Bottom of the lowest band, from local energies, in a rhombohedral lattice with space group R3m

A particle in the infinite continuum has H = −∇² + V, where

V = 0.8 C₁ + 0.4 C₂
C₁ = cos(x + z) + cos(y − z) + cos(x − y − z)
C₂ = sin(x − 2z) − sin(y + 2z) − sin(x − y + 2z)

The coordinates are the phases bᵢ·r of the conventional cell's reciprocal basis, so ∇² = ∂x² + ∂x∂y + ∂y² + 0.25∂z², with energies in units of ħ²b₁²/2m. Reciprocal vectors G = (h, j, l) have integer entries with j + l − h divisible by 3, and |G|² = h² + hj + j² + 0.25l². Bound the least energy E₀, which is measured from V's mean.

Bounds and percentage ranges are rounded outwards (lower limits down, upper ones up). Percentages come from the printed numbers.

Term by term V ≥ −(0.8×3 + 0.4×3) = −3.6, and subdividing the cell proves V ≥ v = −3.12. To improve on E₀ ≥ −3.12, write H = (∇ + ∇S)†·(∇ + ∇S) + ε, with S real and periodic. Here ε = V + ∇²S − |∇S|² is the local energy of exp(−S). The first term is nonnegative and annihilates exp(−S), so min ε ≤ E₀ ≤ max ε (Barta).

Build S from C₁ and C₂. Each symmetrized wave C below has −∇²C = tC, so its coefficient in ∇Cᵢ·∇Cⱼ is that in CᵢCⱼ times (tᵢ + tⱼ − t)/2.

wave | t | size at most
C₁ | 1.25 | 3
C₂ | 2 | 3
C₃ = sin(x + z) − sin(y − z) − sin(x − y − z) | 1.25 | 3
C₄ = cos(x − 2z) + cos(y + 2z) + cos(x − y + 2z) | 2 | 3
C₅ = sin 3z | 2.25 | 1
C₆ = cos(2x − y) + cos(x − 2y) + cos(x + y) | 3 | 3
C₇ = sin(2x − z) − sin(2y + z) − sin(2x − 2y + z) | 4.25 | 3
C₈ = cos(2x + 2z) + cos(2y − 2z) + cos(2x − 2y − 2z) | 5 | 3
C₉ = cos(x + 4z) + cos(y − 4z) + cos(x − y − 4z) | 5 | 3
C₁₀ = [cos(2x − y) + cos(x − 2y) + cos(x + y)] sin 3z | 5.25 | 3
C₁₁ = cos(2x − 4z) + cos(2y + 4z) + cos(2x − 2y + 4z) | 8 | 3

C₁² = 3/2 + C₄ + C₆ + (1/2) C₈, so |∇C₁|² = 15/8 + (1/4) C₄ − (1/4) C₆ − (5/8) C₈
C₁C₂ = −C₃ − (3/2) C₅ + (1/2) C₇ − C₁₀, so ∇C₁·∇C₂ = −C₃ − (3/4) C₅ − (1/4) C₇ + C₁₀
C₂² = 3/2 + C₆ − C₉ − (1/2) C₁₁, so |∇C₂|² = 3 + (1/2) C₆ + (1/2) C₉ + C₁₁

For S = s₁C₁ + s₂C₂, ε has mean −1.875 s₁² − 3 s₂², and its terms include C₁ times 0.8 − 1.25 s₁ and C₂ times 0.4 − 2 s₂.

The coefficients 0.64 and 0.2 would make ∇²S cancel V. Tuned for a term-by-term estimate, S = 0.1 C₁ + 0.2 C₂ gives
ε = −0.13875 + 0.675 C₁ + 0.04 C₃ − 0.0025 C₄ + 0.03 C₅ − 0.0175 C₆ + 0.01 C₇ + 0.00625 C₈ − 0.02 C₉ − 0.04 C₁₀ − 0.04 C₁₁.
The waves add up to at most 2.5838 in size, so E₀ ≥ −2.723.

Tuned for the true minimum, S = 0.34 C₁ + 0.15 C₂ gives
ε = −0.28425 + 0.375 C₁ + 0.1 C₂ + 0.102 C₃ − 0.0289 C₄ + 0.0765 C₅ + 0.01765 C₆ + 0.0255 C₇ + 0.07225 C₈ − 0.01125 C₉ − 0.102 C₁₀ − 0.0225 C₁₁.
At (0, 0, π), ε ≈ −1.328, and subdivision proves −1.351 ≤ ε ≤ 1.25 everywhere.

Since min ε is concave in S, it can be maximized numerically, and then proved by subdivision. The listed waves join S in order of their terms' sizes in the last ε above. The shortfall is measured from the upper end of −0.8810 ≤ E₀ ≤ −0.8809, which Ritz's method and a Schur complement give in 743 fully symmetric functions (the ground state is positive, so it has that symmetry).

waves in S | rounded coefficients of C₁, C₂ | E₀ ≥ | relative shortfall | time
C₁ and C₂ | 0.34, 0.16 | −1.349 | 53% | 87 ms
+ C₃, C₁₀ | 0.43, 0.15 | −1.213 | 38% | 0.6 s
+ C₄, C₅, C₈ | 0.44, 0.18 | −1.029 | 17% | 2.3 s
+ C₆, C₇, C₉, C₁₁ | 0.45, 0.19 | −1.005 | 14% | 3.2 s
+ 11 more from the previous row's ε | 0.48, 0.21 | −0.951 | 8.0% | 0.8 s
+ 22 more from the previous row's ε | 0.49, 0.21 | −0.925 | 5.0% | 1.4 s

The dual of the first row minimizes the energy over densities subject only to the uncertainty relation ⟨−∇²⟩ ≥ (25/64) ⟨C₁⟩²/⟨15/8 + (1/4) C₄ − (1/4) C₆ − (5/8) C₈⟩ and those for other mixtures of C₁ and C₂. These means are uncertified:

mean of | relaxed density | ground state
C₁ | −1.8 | −1.6
C₂ | −1.2 | −1.0
−∇² | 0.57 | 0.75

Second-order perturbation theory gives −0.8²×(3/2)/1.25 − 0.4²×(3/2)/2 ≈ −0.8880, which is provably too low, by 0.79% to 0.81% of |E₀|.